Ground state of 4 logarithmic charges on the interval (0, 1) beside 2 fixed charges

4 classical unit charges move on the interval (0, 1), with the pair energy −ln|x − x′|. Each also has the energy U(x) = −(1/2) ln|x| − 3 ln|x − 1|, from a charge 1/2 fixed at 0 and a charge 3 fixed at 1. Find the lowest energy E₀, and how close small clusters come to it from below.

Bounds are rounded outwards (lower ones down, upper ones up). Gaps come from the printed bounds.

With the order fixed, every term is convex, so the energy lies above its tangent plane and a stationary point is that sector's minimum. Following Stieltjes, let y = Π(x − x_i). The force on x_i from the other mobile charges is y″/(2y′), and must equal U′ = −(1/2)/x − 3/(x − 1). So (x² − x)y″ + (7x − 1)y′ vanishes at all 4 zeros of y, and is a multiple of y. The leading power fixes the factor as 40.

The operator acts as x ↦ 7x − 1, x² ↦ 16x² − 4x, x³ ↦ 27x³ − 9x², x⁴ ↦ 40x⁴ − 16x³. Matching powers from the top, each coefficient is the one before times −16/13, −3/8, −4/33, −1/40, so y is proportional to the shifted Jacobi polynomial 715x⁴ − 880x³ + 330x² − 40x + 1, with zeros at 0.033, 0.169, 0.385, 0.643.

The energy needs only symmetric functions. The discriminant Π(x_i − x_j)² is 2¹⁰·3⁶·5⁻³·7·11⁻⁴·13⁻⁶, while |y(0)| = 5⁻¹·11⁻¹·13⁻¹ and |y(1)| = 2·3²·5⁻¹·7·11⁻¹·13⁻¹. So
E₀ = −8 ln 2 − 9 ln 3 + 5 ln 5 − 3.5 ln 7 + 5.5 ln 11 + 6.5 ln 13,
which lies between 15.664410 and 15.664411.

Cluster bounds, for comparison. Averaging over all subsets of m charges, E is 12/(m(m − 1)) times the mean energy of a subset in the weaker field tU, with t = (m − 1)/3. The same equation gives a subset's minimum. The last column is the gap per pair, relative to the unit coupling.
m | t | polynomial | best positions | minimum | factor | lower bound | gap
2 | 1/3 | 65x² − 40x + 2 | 0.055, 0.56 | 2.14079 | 6 | 12.844 | 47%
3 | 2/3 | 299x³ − 276x² + 60x − 2 | 0.041, 0.269, 0.614 | 7.37871 | 2 | 14.757 | 15%